Lower bounds from smaller clusters, for charges (+3, −2, +2, −2) of masses (∞, 3, 1, 1)

Four point charges move in continuous three-dimensional space, with H = Σ pᵢ²/2mᵢ + Σᵢ<ⱼ qᵢqⱼ/rᵢⱼ and ħ = 1. Particles 1 to 4 have charges +3, −2, +2, −2 and masses ∞, 3, 1, 1. E is the bottom of the spectrum. Labels such as 12 name groups of particles. Bound E by splitting H.

Bounds are rounded outwards (lower ones down, upper ones up). Gaps, and percentages of them, come from the printed numbers.

If H is split into pieces, E is at least the sum of their ground energies. An attraction −g/r with kinetic energy νk²/2, where the momentum k is conjugate to the separation, has the ground energy −g²/(2ν). An isolated pair has ν = 1/mᵢ + 1/mⱼ:
attracting pairs | g | ν | energy alone
12 | 6 | 1/3 | −54
14 | 6 | 1 | −18
23 | 4 | 4/3 | −6
34 | 4 | 2 | −4

Drop the repulsions (13, 24) and divide each particle's kinetic energy equally among its attractions. Rounded down, the pairs get ν₁₂ = 1/6; ν₁₄ = 0.5; ν₂₃ = 2/3; ν₃₄ = 1, so E ≥ −½[36/(1/6) + 36/0.5 + 16/(2/3) + 16/1] = −164.00. Better, particle 2 gives all to 12; 3 gives 0.57 to 23 and 0.43 to 34; 4 gives 0.86 to 14 and 0.14 to 34. Then ν₁₂ = 1/3; ν₁₄ = 0.86; ν₂₃ = ν₃₄ = 0.57, and E ≥ −½[36/(1/3) + 36/0.86 + 2 × 16/0.57] ≥ −103.01.

Any combination Σcₙpₙ with cⱼ − cᵢ = 1 (and c₁ = 0) is conjugate to the separation of i and j. A semidefinite program picks
k₁₂ = p₂ + 0.142p₃ + 0.017p₄, ν₁₂ = 0.328
k₁₄ = 0.002p₂ + 0.158p₃ + p₄, ν₁₄ = 0.868
k₂₃ = −0.075p₂ + 0.925p₃ + 0.095p₄, ν₂₃ = 0.742
k₃₄ = −0.008p₂ − 0.622p₃ + 0.378p₄, ν₃₄ = 0.864
To three decimals, Σνk² is 0.332p₂² + 0.997p₃² + 0.998p₄² − 0.001p₂·p₃ − 0.001p₂·p₄, and twice the kinetic energy is 0.333p₂² + p₃² + p₄². Unrounded, the latter minus the former is positive semidefinite. So E ≥ −½[36/0.328 + 36/0.868 + 16/0.742 + 16/0.864] ≥ −95.66.

A triple can also keep part of a repulsion. Each takes a positive part of the kinetic form, which fixes its three ν (rounded here, with their shares of the isolated values; the rest of each is spent in triples that lack that pair). Its energy is at least inf (hφ)/φ for its Hamiltonian h and any φ > 0 (Barta). Here log φ is a polynomial of 255 terms in compactified distances, and Bernstein expansions verify the infimum. With optimized shares:
124: potential −3.18/r₁₂ − 4.38/r₁₄ + 4/r₂₄, with ν₁₂ = 0.1756 (53%), ν₁₄ = 0.4092 (41%), ν₂₄ = 0.5131 (38%). Its pair 12 alone would have −28.79, and the triple is above −29.438.
123: potential −2.82/r₁₂ − 4/r₂₃ + 3.96/r₁₃, with ν₁₂ = 0.1578 (47%), ν₂₃ = 0.3787 (28%), ν₁₃ = 0.1169 (12%). Its pair 12 alone would have −25.20, and the triple is above −25.316.
134: potential −1.62/r₁₄ − 4/r₃₄ + 2.04/r₁₃, with ν₁₄ = 0.5737 (57%), ν₃₄ = 1.9134 (96%), ν₁₃ = 0.6726 (67%). Its pair 34 alone would have −4.181, and the triple is above −4.205.
No attraction goes to 234. So E ≥ −29.438 − 25.316 − 4.205 ≥ −58.96.

From above, 200 correlated Gaussians give E ≤ −58.20, in ball arithmetic. Relative to that energy:
pieces | E ≥ | gap | seconds
pairs, equal shares | −164.00 | 182% | –
pairs, tuned shares | −103.01 | 77% | –
pairs, mixed momenta | −95.66 | 64% | 0.02
triples | −58.96 | 1.3% | 53
Thus −58.96 ≤ E ≤ −58.20, from the row for triples. Triples close 98% of the gap that pairs leave.

The rest is uncertified. The triples' own trial energies add up to −58.51, so up to about 59% of their gap comes from bounding them, and the rest from the splitting. With the repulsions dropped, the best triples would give about −94.0. In the Gaussian state the repulsion is 6.18 (13) and 7.04 (24), or 35% of the pairs' gap of 37.46. Each triple's mean in that state exceeds its bound. The last column is the loss, relative to |E|, of the best splitting without that triple and its copies.
triple | mean | excess, over all copies | loss without it
124 | −28.998 | 0.440 | 24%
123 | −25.123 | 0.193 | 14%
134 | −4.087 | 0.118 | 5.4%

The relaxations' optimal ⟨1/r⟩, beside the Gaussian state's:
pairs | coupling | pairs' optimum | triples' optimum | Gaussians
12 | −6 | 18.3 | 18 | 17.9
13 | +6 | dropped | 1.0 | 1.03
14 | −6 | 6.91 | 2.1 | 1.84
23 | −4 | 5.39 | 1.1 | 1.03
24 | +4 | dropped | 1.9 | 1.76
34 | −4 | 4.63 | 1.8 | 1.73